Free energy of the six-state Potts antiferromagnet on the fluorite net

The infinite fluorite net has sites A, B and C in each cell (x,y,z). The bonds are A–B, A–B(−1,0,0), A–B(0,−1,0), A–B(0,0,−1), B–C, B–C(−1,0,0), B–C(0,−1,0), B–C(0,0,−1) and their translates, where a bare letter means cell 0. Each site has one of the colours a, b, c, d, e, f, and δᵢⱼ is 1 for equal colours and 0 otherwise. The Boltzmann weight has a factor (1/6)^δᵢⱼ for each bond. Z sums these weights on a box of N sites with free boundaries. Bound p = lim (ln Z)/N, which is −βf per site.

Bounds are rounded outwards (lower ones down, upper ones up). Gaps and percentages come from the printed numbers.

Give the states a, b, c, d, e, f independent probabilities (1/94, 23/94, 23/94, 1/94, 23/94, 23/94) on A and C; (27/58, 1/58, 1/58, 27/58, 1/58, 1/58) on B. By Gibbs–Bogoliubov, p is at least any state's entropy plus its mean log weight, here 1.3136 + 0.0714 ln(1/6), so p ≥ 1.1856.

Order the sites by z, then y, then x, then letter, and write the weight as a product of one factor W per site, which depends on that site and on a few earlier ones, its shield. Summing over the last site turns its W into a number R(shield), and so on backwards, so each site multiplies Z by between min R and max R. Moving a positive factor from some sites in one W to their translates in another leaves p unchanged, and can make R more even. Each site is numbered 0, and its shield 1, 2, … is the first k of its list, but always includes those before the semicolon, with which it interacts.
A: B(−1,0,0), B(0,−1,0), B(0,0,−1); C(−1,0,0), C(0,−1,0), C(0,0,−1), B(1,−1,0), B(0,1,−1)
B: A, C(−1,0,0), C(0,−1,0), C(0,0,−1); B(1,−1,0), B(0,1,−1), B(1,0,−1), C(1,−1,0)
C: B; C(1,−1,0), C(0,1,−1), C(1,0,−1), B(1,1,−1), B(2,−1,0), B(0,2,−1), B(1,−1,0)
Shield states are listed up to permuting the colours.

With nothing moved, only the sites that interact with site 0 matter.
A: W = (1/6)^(δ₀₁ + δ₀₂ + δ₀₃), so R(aaa) = 1/216 + 5 = 1081/216, R(aab) = R(aba) = R(abb) = 1/36 + 1/6 + 4 = 151/36, R(abc) = 3×1/6 + 3 = 7/2.
B: W = (1/6)^(δ₀₁ + δ₀₂ + δ₀₃ + δ₀₄), so R(aaaa) = 0.001 + 5 = 5.001, R(aaab) = R(aaba) = R(abaa) = R(abbb) = 0.0046 + 0.1667 + 4 ≈ 4.171, R(aabb) = R(abab) = R(abba) = 2×0.028 + 4 = 4.056, R(abcd) = 4×0.1667 + 2 ≈ 2.667, and otherwise R = 3.361.
C: W = (1/6)^δ₀₁, and R = 1/6 + 5 = 31/6 always.
Hence, rounding outwards, 7/2 × 2.666 × 31/6 ≤ e^(3p) ≤ 1081/216 × 5.001 × 31/6, and 1.291 ≤ p ≤ 1.621.

At k = 2, move factors from 2,3 of B to 0,2 of C.
A: W = (1/6)^(δ₀₁ + δ₀₂ + δ₀₃), so R(aaa) = 1/216 + 5 = 1081/216, R(aab) = R(aba) = R(abb) = 1/36 + 1/6 + 4 = 151/36, R(abc) = 3×1/6 + 3 = 7/2.
B: W = (1/6)^(δ₀₁ + δ₀₂ + δ₀₃ + δ₀₄) · (4/5)^δ₂₃, so R(aaaa) = 4.001, R(aaab) = R(abbb) = 3.337, R(aaba) = R(abaa) = 0.0046 + 0.1667 + 4 ≈ 4.171, R(aabb) = R(abab) = 4.056, R(abba) = 3.244, R(abbc) = 2.689, R(abcd) = 4×0.1667 + 2 ≈ 2.667, and otherwise R = 3.361.
C: W = (1/6)^δ₀₁ · (5/4)^δ₀₂, so R(aa) = 5/24 + 5 = 125/24, R(ab) = 1/6 + 5/4 + 4 = 65/12.
Hence, rounding outwards, 7/2 × 2.666 × 125/24 ≤ e^(3p) ≤ 1081/216 × 4.172 × 65/12, and 1.294 ≤ p ≤ 1.577.

Next, arbitrary moved factors are optimized for each side separately, the lower one by a local search, which tries breaking the symmetry only up to k = 6. The upper bound is then the Markov entropy decomposition, which replaces the entropy per site by that of a site given its shield. Gaps are relative to Δ = p − 0.9954, the gain over uniformly random states, which is 0.385 at the midpoint of the best bounds.
k | shield states | p ≥ | p ≤ | gap/Δ | time
1 | 21 | 1.291 | 1.621 | 86% | 0.3 s
2 | 22 | 1.295 | 1.573 | 72% | 0.3 s
3 | 25 | 1.299 | 1.573 | 71% | 0.3 s
4 | 45 | 1.317 | 1.529 | 55% | 0.4 s
5 | 156 | 1.323 | 1.487 | 43% | 0.7 s
6 | 609 | 1.334 | 1.456 | 32% | 4 s
7 | 2,628 | 1.334 | 1.429 | 25% | 2 s
8 | 12,333 | 1.334 | 1.426 | 24% | 11 s

Adding C(0,0,−1) for A, B(0,1,−1) for B and B(2,−1,0) for C at k = 6 divides the gap by 1.3, while adding C(0,1,−1) for C at k = 3 removes 1.4% of it. The Bethe approximation, 1.3930, is not excluded by the bounds. At k = 5, the upper bound is 1.621 with nothing moved, no better with one-site factors, 1.491 with pairs and 1.487 with triples, as with all factors.

The local distribution that attains the k = 8 upper bound has, uncertified, ⟨δᵢⱼ⟩ = 0.022, against 0.027 in the product state. With the weight (1/6)^(δᵢⱼ) changed to w^(δᵢⱼ), the bounds on p are these.
w | product state ≥ | k = 5 ≥ | k = 5 ≤
1/20 | 1.157 | 1.234 | 1.458
1/10 | 1.165 | 1.266 | 1.470
1/8 | 1.171 | 1.288 | 1.476
1/6 | 1.185 | 1.323 | 1.487
1/5 | 1.200 | 1.349 | 1.496
1/4 | 1.230 | 1.386 | 1.510
2/5 | 1.384 | 1.486 | 1.556